Cutting stilbene into fragments: lower bounds in the Hubbard model

The molecule is C₁₄H₁₂, with the SMILES C(=Cc1ccccc1)c1ccccc1. Its 14 carbons, numbered in that order, have one π orbital each, and the 15 bonds are 1–2–…–8, 9–10–11–12–13–14, 1–9, 3–8 and 9–14. The Hamiltonian is H = −t Σ hᵢⱼ + U Σ nᵢ↑nᵢ↓, where hᵢⱼ = Σσ (c†ᵢσ cⱼσ + h.c.) hops along a bond. Here t = 1 and U = 8, so energies are in units of t.

We bound E₀, the lowest energy of this finite lattice model with 14 π electrons, using interacting pieces of at most six atoms.

Bounds are rounded outwards (lower ones down, upper ones up). Gaps and percentages come from the printed numbers.

From above, the best determinant found, which breaks spin symmetry with |n↑ − n↓| up to 0.94, gives −3.681 and a matrix-product state of bond dimension 200 gives E₀ ≤ −4.912, with a hopping energy of −9.39. For a lower bound, put xᵢ = nᵢ − 1 and qᵢ = xᵢ²/2. Since Σxᵢ = 0, the on-site terms equal 8Σqᵢ. If H is cut into pieces, E₀ is at least the sum of their lowest eigenvalues, each taken over all electron numbers N and spins S (Anderson's bound).

Start with the hexagons with linking pieces. A linking piece is a bond that those rings miss, with its neighbours if that makes at most six. Each term is shared equally among those of the five pieces that contain it. Like pieces share a row.

piece | how many | N, S | energy ≥
−(1/3)h₁₂ − (1/2)(h₂₃ + h₃₄ + h₃₈) + (8/3)(q₁ + q₂ + q₃) + 4(q₄ + q₈) | 2 | 5, 1/2 | −0.7061
−(1/3)h₁₂ − (1/2)(h₁₉ + h₂₃) + (8/3)(q₁ + q₂ + q₃ + q₉) | 1 | 4, 0 | −0.7140
−(1/2)(h₃₄ + h₃₈) − (h₄₅ + h₅₆ + h₆₇ + h₇₈) + (8/3)q₃ + 4(q₄ + q₈) + 8(q₅ + q₆ + q₇) | 2 | 6, 0 | −1.9824

So E₀ ≥ −2×0.7061 − 0.7140 − 2×1.9824 = −6.0910. The pieces' ground states disagree: ⟨h₁₉⟩ is 0.70 in {1, 2, 9, 10, 14} but 1.18 in {1, 2, 3, 9} (the symmetry-averaged trial state has 0.44), and ⟨q₄⟩ is 0.025 in {1, 2, 3, 4, 8} but 0.059 in {3, 4, 5, 6, 7, 8} (the trial state has 0.039). Moving a little of a term to the piece where it contributes the higher energy raises the sum.

The next table tunes the shares, then adds a free-electron piece that spans the whole graph (its minimum is −Σ|one-electron levels|), and then lets overlapping pieces trade terms Sᵢ·Sⱼ, xᵢxⱼ and longer hops that cancel in the sum.

pieces | how many | atoms in each | equal | tuned | free piece | trades | gap/hopping energy | seconds
bonds | 15 | 2 | −13.077 | −13.037 | −12.218 | −12.218 | 78% | 0.4
stars (an atom and its neighbours) | 14 | 3–4 | −7.610 | −6.119 | −6.119 | −6.012 | 12% | 1.1
connected triples | 18 | 3 | −8.049 | −6.645 | −6.645 | −6.639 | 18% | 0.9
hexagons with linking pieces | 5 | 4–6 | −6.091 | −5.242 | −5.242 | −5.147 | 2.5% | 6.5
connected sets of four | 23 | 4 | −7.652 | −5.690 | −5.690 | −5.530 | 6.6% | 2.9
bonds with all their neighbours | 15 | 4–5 | −7.214 | −5.551 | −5.551 | −5.426 | 5.5% | 2.2

For the hexagons with linking pieces, the three steps remove 72%, 0% and 8% of the equal shares' gap.

Here is a whole certificate on the hexagons with linking pieces, with the shares from the column “trades” rounded. One piece is left with no terms. Copies are images under the symmetries of H. A piece's slack is its mean in the symmetry-averaged trial state less its bound.

piece | copies | N, S | energy ≥ | slack
−0.48h₁₂ − 0.98h₂₃ − 0.42(h₃₄ + h₃₈) + 0.43q₁ + 7.33q₂ + 7.97q₃ + 0.35(q₄ + q₈) + 0.03x₁x₂ + 0.05x₁x₃ + 0.04x₂x₃ + 0.79(x₃x₄ + x₃x₈) − 0.55x₄x₈ + 0.01(S₁·S₂ + S₂·S₃) + 0.29(S₃·S₄ + S₃·S₈) + 0.35S₄·S₈ | 2 | 5, 1/2 | −0.941 | 0.087
−0.04h₁₂ − 0.02(h₁₉ + h₂₃) + 0.24(q₁ + q₂) + 0.01(q₃ + q₉) − 0.06x₁x₂ − 0.05(x₁x₃ + x₂x₉) − 0.04(x₁x₉ + x₂x₃) − 0.02S₁·S₂ − 0.01(S₁·S₉ + S₂·S₃) | 1 | 4, 0 | −0.013 | 0.003
−0.58(h₃₄ + h₃₈) − (h₄₅ + h₅₆ + h₆₇ + h₇₈) + 0.02q₃ + 7.65(q₄ + q₈) + 8(q₅ + q₆ + q₇) − 0.79(x₃x₄ + x₃x₈) + 0.55x₄x₈ − 0.29(S₃·S₄ + S₃·S₈) − 0.35S₄·S₈ | 2 | 6, 0 | −1.627 | 0.030

So E₀ ≥ −2×0.941 − 0.013 − 2×1.627 = −5.149. The slacks of all copies add up to 0.237, which is this certificate's gap, and 73% of that lies in the piece on {1, 2, 3, 4, 8} and its image. The best entry in the table of all the cuts gives −5.147 ≤ E₀ ≤ −4.912.